Ising model on the stacked kagome lattice, with J₁, J₁′, J₂, J₃ and h

The infinite stacked kagome lattice consists of the integer points (x, y, z) with x and y not both even, with metric R² = x² + xy + y² + z². Each site has a spin σ = ±1, and H = Σ J σᵢσⱼ − Σ h σᵢ, counting each pair once, with couplings labelled by symmetry class.

class | R² | example | pairs per site
1 | 1 | (1,0,0) to (0,1,0), Δz = 0 | 2
1′ | 1 | (1,0,0) to (1,0,1), Δz = ±1 | 1
2 | 2 | (0,1,0) to (1,0,1) | 4
3 | 3 | (−1,0,0) to (0,1,0) | 2

Bound the ground-state energy per site, E₀, for (J₁, J₁′, J₂, J₃, h) = (3, 1, 1, −1, 9), (5, 3, 3, −2, 1), (10, 2, 5, −3, 77) and (10, 10, −4, −2, 1).

With spatial averages M = ⟨σ⟩ and C = ⟨σᵢσⱼ⟩, the energy per site is E = 2J₁C₁ + J₁′C₁′ + 4J₂C₂ + 2J₃C₃ − hM. An inequality that holds in every state of a small cluster can be averaged over all the cluster's symmetry images. That makes it a linear constraint on these moments in any configuration, periodic or not. Below, a, b, c, … are the values on a cluster's sites, in order, and brackets give the classes of their pairs. Each step adds a constraint that the last optimum violates, and minimizes E again. The steps were picked from a wider search, with the final certificate known.

For (3, 1, 1, −1, 9), E = −9M + 6C₁ + C₁′ + 4C₂ − 2C₃. Term by term, E ≥ −22 at the moments (M, C₁, C₁′, C₂, C₃) = (1, −1, −1, −1, 1).
On the pair a (1,0,0), b (0,1,0) [in class 1], L₁ = ⟨(1−a)(1−b)⟩ = 1 − 2M + C₁ ≥ 0. It was −2 at the last optimum; now linear programming gives E ≥ −13 at (0, −1, −1, −1, 1).
On the triangle a (1,0,0), b (0,1,0), c (1,1,1) [ab in class 1; ac, bc in 2], ⟨(a+b+c)²⟩ = 3 + 2C₁ + 4C₂ ≥ 1, as the sum is odd, so L₂ = 1 + C₁ + 2C₂ ≥ 0. It was −2; now E ≥ −10 at (1, 1, −1, −1, 1).
On (1,0,0), (1,0,1) [in class 1′], L₃ = ⟨(1−a)(1−b)⟩ = 1 − 2M + C₁′ ≥ 0. It was −2; now E ≥ −9 at (0, −1, −1, 0, 1).
On (1,0,0), (0,1,0), (1,1,0) [all pairs in class 1], (a+b+c)² ≥ 1 gives L₄ = 1 + 3C₁ ≥ 0. It was −2; now E ≥ −26/3 at (1/3, −1/3, −1/3, −1/3, 1).
On the tetrahedron a (1,0,0), b (0,1,0), c (1,0,1), d (1,1,1) [ab, cd in 1; ac in 1′; ad, bc, bd in 2], ⟨(a+b+c+d−1)²⟩ = 5 − 8M + 4C₁ + 2C₁′ + 6C₂ ≥ 1, so L₅ = 2 − 4M + 2C₁ + C₁′ + 3C₂ ≥ 0. It was −4/3; now E ≥ −22/3 at (1/3, −1/3, 1, −1/3, 1).
The certificate is E + 22/3 = (11/6)L₁ + (1/2)L₄ + (4/3)L₅ + (1/3)(1 − C₁′) + 2(1 − C₃), in which no term is negative. From above, a search of periodic cells suggests σ = −1 only where x − y ≡ 0 mod 3 (9-site cell). Per cell 12 of 18, 0 of 9, 24 of 36 and 0 of 18 pairs are antiparallel, which matches the optimum, so E₀ = −22/3.
Relative to the ordering energy (a uniformly random configuration’s energy minus this one’s), 22/3, the gap went 200%, 77%, 36%, 23%, 18%, 0, and dropping one constraint reopens it to 33% (L₁), 9.1% (L₄) or 18% (L₅). For general couplings the multipliers are (3h − 16J₂)/6 on L₁, (4J₁ − h)/6 on L₄, 4J₂/3 on L₅, (4J₂ − 3J₁′)/3 on (1 − C₁′) and −2J₃ on (1 − C₃). Varying h alone, the proof holds for 16/3 ≤ h ≤ 12.

For (5, 3, 3, −2, 1), E = −M + 10C₁ + 3C₁′ + 12C₂ − 4C₃. With L₁ to L₅, E ≥ −85/6 at (−1/6, −1/3, −1, −1/3, 1).
On (1,0,0), (0,1,0), (1,0,1) [ab in 1; ac in 1′; bc in 2], (a+b+c)² ≥ 1 gives L₆ = 1 + C₁ + C₁′ + C₂ ≥ 0. It was −2/3; now E ≥ −37/3 at (0, −1/3, −1/3, −1/3, 1).
On a (1,0,0), b (0,1,0), c (1,1,0), d (1,0,1), e (0,1,1) [ab, ac, bc, de in 1; ad, be in 1′; ae, bd, cd, ce in 2], ⟨(a+b+c+d+e)²⟩ = 5 + 8C₁ + 4C₁′ + 8C₂ ≥ 1, so L₇ = 1 + 2C₁ + C₁′ + 2C₂ ≥ 0. It was −2/3; now E ≥ −21/2 at (1/6, −1/3, 1/3, −1/3, 1).
On the sites of L₇, ⟨(a+b+2c+d+e−1)²⟩ = 9 − 12M + 12C₁ + 4C₁′ + 12C₂ ≥ 1, so L₈ = 2 − 3M + 3C₁ + C₁′ + 3C₂ ≥ 0. It was −1/6; now E ≥ −94/9 at (1/9, −1/3, 1/3, −1/3, 1).
On a (1,0,0), b (0,1,0), c (1,1,0), d (1,0,1), e (0,1,1), f (1,1,1) [ab, ac, bc, de, df, ef in 1; ad, be, cf in 1′; ae, af, bd, bf, cd, ce in 2], ⟨(a+b+c+d+e+f−1)²⟩ = 7 − 12M + 12C₁ + 6C₁′ + 12C₂ ≥ 1, so L₉ = 1 − 2M + 2C₁ + C₁′ + 2C₂ ≥ 0. It was −2/9; now E ≥ −31/3 at (0, −1/3, 1/3, −1/3, 1).
The certificate is E + 31/3 = 3L₂ + (1/3)L₄ + (5/2)L₇ + (1/2)L₉ + 4(1 − C₃). Take σ = −1 only where 2x − 2y + 3z ≡ 0, 1, 3 mod 6 (18-site cell). Per cell 24 of 36, 6 of 18, 48 of 72 and 0 of 36 pairs are antiparallel, which matches the optimum, so E₀ = −31/3.
Relative to the ordering energy, 31/3, the gap went 37%, 19%, 1.6%, 1.1%, 0, and dropping one constraint reopens it to 26% (L₂), 6.5% (L₄), 16% (L₇) or 1.1% (L₉). As C₁′ = 1/3 − L₂ − (1/3)L₄ + L₇, any configuration within ε of E₀ has 1/3 − ε ≤ C₁′ ≤ 1/3 + (2/5)ε.

For (10, 2, 5, −3, 77), E = −77M + 20C₁ + 2C₁′ + 20C₂ − 6C₃. With L₁ to L₉, E ≥ −203/3 at (1, 1, 1, −1/3, 1).
On (0,1,0), (1,0,1) [in class 2], L₁₀ = ⟨(1−a)(1−b)⟩ = 1 − 2M + C₂ ≥ 0. It was −4/3; now E ≥ −89/2 at (1/2, 0, 0, 0, 1).
On the sites of L₇, ⟨(a+b+c+d+e−2)²⟩ = 9 − 20M + 8C₁ + 4C₁′ + 8C₂ ≥ 1, so L₁₁ = 2 − 5M + 2C₁ + C₁′ + 2C₂ ≥ 0. It was −1/2; now E ≥ −219/5 at (3/5, 1/5, 1/5, 1/5, 1).
On the sites of L₉, ⟨(a+b+c+d+e+f−3)²⟩ = 15 − 36M + 12C₁ + 6C₁′ + 12C₂ ≥ 1, so L₁₂ = 7 − 18M + 6C₁ + 3C₁′ + 6C₂ ≥ 0. It was −4/5; now E ≥ −130/3 at (2/3, 1/3, 1/3, 1/3, 1).
The certificate is E + 130/3 = (33/2)L₁ + (1/4)L₃ + (33/2)L₁₀ + (7/12)L₁₂ + 6(1 − C₃). Take σ = −1 only where 2x − 2y + 3z ≡ 0 mod 6 (18-site cell). Per cell 12 of 36, 6 of 18, 24 of 72 and 0 of 36 pairs are antiparallel, which matches the optimum, so E₀ = −130/3.
Relative to the ordering energy, 130/3, the gap went 56%, 2.7%, 1.1%, 0, and dropping one constraint reopens it to 25% (L₁), 0.77% (L₃), 25% (L₁₀) or 1.1% (L₁₂). The simpler choice of σ = −1 only where x − y ≡ 0 mod 3 (9-site cell) has moments (1/3, −1/3, 1, −1/3, 1), so the certificate's nonzero term is L₃ = 4/3, and it lies (1/4)·(4/3) = 1/3 above the lower bound.

For (10, 10, −4, −2, 1), E = −M + 20C₁ + 10C₁′ − 16C₂ − 4C₃. With L₁ to L₁₂, E ≥ −110/3 at (0, −1/3, −1, 1, 1).
On the sites of L₂, (a+b−c)² ≥ 1 gives L₁₃ = 1 + C₁ − 2C₂ ≥ 0. It was −4/3; now E ≥ −26 at (0, −1/3, −1, 1/3, 1).
The certificate is E + 26 = (1/2)L₃ + 4L₄ + 8L₁₃ + (19/2)(1 + C₁′) + 4(1 − C₃). Take σ = −1 only where 2x − 2y + 3z ≡ 0, 1, 2 mod 6 (18-site cell). Per cell 24 of 36, 18 of 18, 24 of 72 and 0 of 36 pairs are antiparallel, which matches the optimum, so E₀ = −26.
Relative to the ordering energy, 26, the gap went 41%, 0, and dropping one constraint reopens it to 41% (L₁₃). Dropping just L₃ or L₄ costs nothing. For general couplings the multipliers are h/2 on L₃, (2J₁ + 2J₂)/3 on L₄, −2J₂ on L₁₃, (2J₁′ − h)/2 on (1 + C₁′) and −2J₃ on (1 − C₃). Varying h alone, the proof holds for 0 ≤ h ≤ 20. Above 20 the structure is beaten by σ = −1 only where x − y + z ≡ 0 mod 3 (9-site cell), with moments (1/3, −1/3, −1/3, 1/3, 1).

The searches whose results were kept took 1 s.